A wire network of eight cells at flux 2/5 per square

· · 1 · · · ·
· · 2 · · · ·
· · 3 · · · ·
· 4 3 5 6 · ·
7 4 3 5 6 6 6
· 8 · · · · ·

Equal digits mark the unit squares of one cell, and thin wires follow the cells' outlines. With f = 2/5 flux quanta per square, bound the lowest eigenvalue λ of (−i d/ds − a)², where a is the vector potential along a wire and junctions are Kirchhoff. In a superconductor, λ sets the Little–Parks shift of Tc.

Bounds are rounded outwards (lower ones down, upper ones up). Percentages come from the printed bounds.

From the picture's lower left corner, the junctions are at A(2, 5), B(3, 5), C(2, 4), D(3, 4), E(2, 3), F(3, 3), G(4, 3), H(1, 2), I(1, 1), J(2, 1), K(3, 1), L(4, 1). A ring of length P whose flux is δ from an integer costs at least (2πδ/P)². Share out each wire's kinetic energy among rings:

cells enclosed | wires | P | flux | level | share | share×level ≥
1 | AB AB′ | 4 | 2/5 | π²/25 | 1/4 | 0.0986
2 | AB AC BD CD | 4 | 2/5 | π²/25 | 1/4 | 0.0986
4 | EH EJ HI IJ | 6 | 4/5 | π²/225 | 1/4 | 0.0109
6 | GL GL′ | 10 | 8/5 | 4π²/625 | 1/2 | 0.0315
7 | HI HI′ | 4 | 2/5 | π²/25 | 1/4 | 0.0986
8 | IJ IJ′ | 4 | 2/5 | π²/25 | 1/4 | 0.0986
5, 6 | FG FK GL′ KL | 12 | 12/5 | π²/225 | 1/2 | 0.0219
2, 3, 5 | AB AC BD CE DF EJ FG GL JK KL | 12 | 12/5 | π²/225 | 1/2 | 0.0219
3, 4, 7 | CD CE DF EH FK HI′ IJ JK | 12 | 12/5 | π²/225 | 1/4 | 0.0109
3, 4, 8 | CD CE DF EH FK HI IJ′ JK | 12 | 12/5 | π²/225 | 1/4 | 0.0109
4, 7, 8 | EH EJ HI′ IJ′ | 10 | 8/5 | 4π²/625 | 1/4 | 0.0157

No wire's shares may exceed 1 in all, and each wire collects share×level from every ring through it. The phase θ is for later.

wire | cells beside it | ℓ | θ = 2πf∫x dy | share used | cost per probability
AB | 1, 2 | 1 | 0 | 1 | 0.0986 + 0.0986 + 0.0219 = 0.2191
AB′ | 1 | 3 | −4π/5 | 1/4 | 0.0986
AC | 2 | 1 | −8π/5 | 3/4 | 0.0986 + 0.0219 = 0.1205
BD | 2 | 1 | −12π/5 | 3/4 | 0.0986 + 0.0219 = 0.1205
CD | 2, 3 | 1 | 0 | 3/4 | 0.0986 + 0.0109 + 0.0109 = 0.1204
CE | 3 | 1 | −8π/5 | 1 | 0.0219 + 0.0109 + 0.0109 = 0.0437
DF | 3 | 1 | −12π/5 | 1 | 0.0219 + 0.0109 + 0.0109 = 0.0437
EH | 4 | 2 | −4π/5 | 1 | 0.0109 + 0.0109 + 0.0109 + 0.0157 = 0.0484
EJ | 3, 4 | 2 | −16π/5 | 1 | 0.0109 + 0.0219 + 0.0157 = 0.0485
FG | 5 | 1 | 0 | 1 | 0.0219 + 0.0219 = 0.0438
FK | 3, 5 | 2 | −24π/5 | 1 | 0.0219 + 0.0109 + 0.0109 = 0.0437
GL | 5, 6 | 2 | −32π/5 | 1 | 0.0315 + 0.0219 = 0.0534
GL′ | 6 | 8 | −48π/5 | 1 | 0.0315 + 0.0219 = 0.0534
HI | 4, 7 | 1 | −4π/5 | 3/4 | 0.0109 + 0.0986 + 0.0109 = 0.1204
HI′ | 7 | 3 | 0 | 3/4 | 0.0986 + 0.0109 + 0.0157 = 0.1252
IJ | 4, 8 | 1 | 0 | 3/4 | 0.0109 + 0.0986 + 0.0109 = 0.1204
IJ′ | 8 | 3 | 4π/5 | 3/4 | 0.0986 + 0.0109 + 0.0157 = 0.1252
JK | 3 | 1 | 0 | 1 | 0.0219 + 0.0109 + 0.0109 = 0.0437
KL | 5 | 1 | 0 | 1 | 0.0219 + 0.0219 = 0.0438

The cheapest wire bounds the whole, so λ ≥ 0.0437, set by CE, DF, FK and JK. From above, London's trial state has constant modulus. If its phase winds (0, 1, 1, 1, 1, 2, 0, 0) times around the cells, its loop currents 2πj obey Kirchhoff's equations, with lengths as resistances and winding − flux as the source:

4j₁ − j₂ = −2/5
−j₁ + 4j₂ − j₃ = 1 − 2/5
−j₂ + 8j₃ − 2j₄ − 2j₅ = 1 − 6/5
−2j₃ + 6j₄ − j₇ − j₈ = 1 − 4/5
−2j₃ + 6j₅ − 2j₆ = 1 − 4/5
−2j₅ + 10j₆ = 2 − 8/5
−j₄ + 4j₇ = −2/5
−j₄ + 4j₈ = −2/5

Thus j ≈ (−0.0663, 0.1347, 0.0053, 0.0019, 0.0519, 0.0504, −0.0995, −0.0995), and Σj×(right side) ≈ 0.2168. Times 4π², over the total length 36, this gives λ ≤ 0.2378. The windings (1, 0, 1, 1, 1, 2, 0, 0) give the next-lowest value, 0.2425.

Solving on each wire gives an exact count. The levels below k² number Σ⌊kℓ/π⌋ plus the negative pivots of the Hermitian matrix with diagonal Σ cot kℓ and off-diagonals −Σexp(iθ)/sin kℓ.

Here every kℓ is below π, so only the pivots count.

k | pivots, A to L | count
0.3253 | 6.61, 5.83, 7.22, 6.29, 4.04, 5.61, 0.862, 4.25, 6.08, 6.00, 4.02, 0.0073 | 0
0.3254 | 6.60, 5.83, 7.21, 6.29, 4.03, 5.61, 0.858, 4.25, 6.07, 6.00, 4.02, −0.0018 | 1

The count gives 0.105820 ≤ λ ≤ 0.105886. The rings reach 41% of that upper bound, and London's exceeds it by 125%.

The three methods at this and other fields:

flux f | rings' bound, best shares | λ | London's bound | windings
1/20 | 0.0141 | 0.0262 to 0.0263 | 0.0266 | (0, 0, 0, 0, 0, 0, 0, 0)
1/10 | 0.0381 | 0.0807 to 0.0808 | 0.0977 | (0, 0, 1, 0, 0, 0, 0, 0)
1/5 | 0.0157 | 0.0710 to 0.0711 | 0.131 | (0, 0, 1, 0, 0, 1, 0, 0)
3/10 | 0.0157 | 0.0741 to 0.0742 | 0.166 | (0, 0, 1, 1, 1, 1, 0, 0)
2/5 | 0.0438 | 0.105820 to 0.105886 | 0.238 | (0, 1, 1, 1, 1, 2, 0, 0)
1/2 | 0.0226 | 0.0466 to 0.0467 | 0.275 | (0, 1, 1, 1, 1, 2, 0, 1)